Grand potential of free fermions on a two-dimensional net with coordination 2 and 4 at T = 1

The infinite net has sites A, B, C and D in each cell (r₁,r₂). The bonds are A–A(1,0), A–B, A–D(0,−1), B–B(1,0), B–C, C–D, D–D(1,0) and their translates, where a bare letter means cell 0. Spinless fermions hop with the one-particle matrix h, whose elements are −1 on every bond, at zero chemical potential. With Boltzmann's constant 1, bound W = −T ln 2 − Ω, where Ω is the grand potential per site.

Bounds are rounded outwards (lower ones down, upper ones up), and the gaps between them come from the printed numbers.

Over h's eigenvalues ε, Ω = ⟨ε⟩/2 − T⟨ln 2cosh(ε/2T)⟩. So W is the mean of g(x) = ln cosh((1/2)√x) over the spectrum of x = h². As a sum of T ln(1 + x/ν²) over Matsubara frequencies ν, g has derivatives of alternating sign. The largest absolute row sum of h is 4, so x ≤ 16.

Summing the squares in a row of hᵏ gives the diagonal of h²ᵏ.
At A, h²: 4×1² = 4; h⁴: 4² + 4×2² + 4×1² = 36; h⁶: 4×9² + 4×3² + 4×2² + 4×1² = 380; h⁸: 36² + 4×23² + 2×16² + 2×10² + 4×4² + 8×3² + 4×1² = 4264.
At B and D, h²: 4×1² = 4; h⁴: 4² + 2×2² + 6×1² = 30; h⁶: 9² + 2×8² + 5² + 4×3² + 2×2² + 6×1² = 284; h⁸: 30² + 2×23² + 16² + 2×13² + 3×10² + 2×6² + 2×4² + 6×3² + 6×1² = 3016.
At C, h²: 2×1² = 2; h⁴: 2² + 6×1² = 10; h⁶: 2×5² + 6×2² + 6×1² = 80; h⁸: 7×10² + 8×3² + 2×2² + 6×1² = 786.

For k = 0, 1, …, the moments mₖ = ⟨xᵏ⟩ begin 1, 7/2, 53/2, 257, 5541/2, 31576, 372025, 4479454. The means of (16 − x)xᵏ begin 25/2, 59/2, 167, 2683/2, 12752, 133191.

A Gauss, Radau or Lobatto rule replaces the spectrum by a few weighted nodes with the same moments up to order K, fixing none, one or both ends of x's range as nodes. The others are the roots of a polynomial that is orthogonal under the weight which vanishes at those ends. The rule integrates a Hermite interpolant of g, whose remainder has one sign, so rules with a node at 0 give lower bounds and the others upper bounds.
K = 1: Lobatto gives (25/32) g(0) + (7/32) g(16), so W ≥ 0.289.
   Gauss gives g(7/2), so W ≤ 0.386.
K = 2: Radau gives (57/106) g(0) + (49/106) g(53/7), so W ≥ 0.344.
   Radau gives (625/682) g(59/25) + (57/682) g(16) ≈ 0.24731 + 0.11074, so W ≤ 0.359.
K = 3: Lobatto gives 0.4556 g(0) + 0.50402 g(334/59) + 0.04042 g(16) ≈ 0 + 0.29489 + 0.05356, so W ≥ 0.3484.
   Gauss, from the roots of 19x² − 219x + 263, gives 0.7571 g(1.362) + 0.24290 g(10.165) ≈ 0.1222 + 0.2287, so W ≤ 0.3509.
K = 4: Radau, from the roots of 789x² − 11545x + 29477, gives 0.3385 g(0) + 0.4973405 g(3.295381) + 0.164158 g(11.3371) ≈ 0 + 0.1816939 + 0.1681458, so W ≥ 0.34983.
   Radau, from the roots of 4869x² − 47369x + 46741, gives 0.700271 g(1.11439) + 0.281089 g(8.61430) + 0.01864 g(16) ≈ 0.093328 + 0.232215 + 0.024698, so W ≤ 0.35025.
K = 5: Lobatto, from the roots of 46741x² − 608614x + 1319847, gives 0.3007 g(0) + 0.496368 g(2.74897) + 0.194075 g(10.2720) + 0.0088724 g(16) ≈ 0 + 0.153995 + 0.184198 + 0.011756, so W ≥ 0.349949.
   Gauss, from the roots of 19956x³ − 364773x² + 1584301x − 1007261, gives 0.586552 g(0.764822) + 0.2937627 g(5.487338) + 0.1196851 g(12.02670) ≈ 0.0543751 + 0.1674013 + 0.1282467, so W ≤ 0.350024.
K = 6: Radau, from the roots of 1007261x³ − 21297667x² + 122196576x − 158664413, gives 0.2300 g(0) + 0.4652450 g(1.833599) + 0.20693127 g(6.9503995) + 0.097787904 g(12.360141) ≈ 0 + 0.09936238 + 0.14365297 + 0.10697959, so W ≥ 0.349994.
   Radau, from the roots of 12699443x³ − 214321085x² + 834934144x − 470019107, gives 0.55085 g(0.67532) + 0.304729 g(4.81206) + 0.14079 g(11.389) + 0.0036354 g(16) ≈ 0.045248 + 0.155227 + 0.144716 + 0.004817, so W ≤ 0.350008.

Gaps are relative to the last row's midpoint, W ≈ 0.350.
K | W ≥ | W ≤ | gap/W
6 | 0.349994 | 0.350008 | 0.0040%
7 | 0.3499986 | 0.3500012 | 0.00074%
8 | 0.35000005 | 0.35000054 | 0.00014%
9 | 0.350000183 | 0.350000277 | 2.7×10⁻⁵%
These rules and 20 exact moments took 0.1 s. The high-temperature series begins 7/16 − 53/384 + 257/2880 − 31399/430080 ≈ 0.3157. Over a range of T, K = 8 gives:
T | W ≥ | W ≤
4 | 0.107301 | 0.107302
2 | 0.203821 | 0.203822
1 | 0.350000 | 0.350001
1/2 | 0.50884 | 0.50902
1/4 | 0.6306 | 0.6343

Now reverse the hopping's sign on the A–A(1,0) and A–B bonds.
At A, h²: 4×1² = 4; h⁴: 4² + 4×1² = 20; h⁶: 4×5² + 8×1² = 108.
At B and D, h²: 4×1² = 4; h⁴: 4² + 6×1² = 22; h⁶: 2×6² + 2×5² + 2×2² + 10×1² = 140.
At C, h²: 2×1² = 2; h⁴: 2² + 6×1² = 10; h⁶: 2×5² + 2×2² + 6×1² = 64.
The moments become 1, 7/2, 37/2, 113, 1509/2, 5376, …, first differing at m₂. With the same K for both models, it takes K = 2 to prove that this lowers Ω, by W ≥ 0.365 against the old bound, W ≤ 0.359.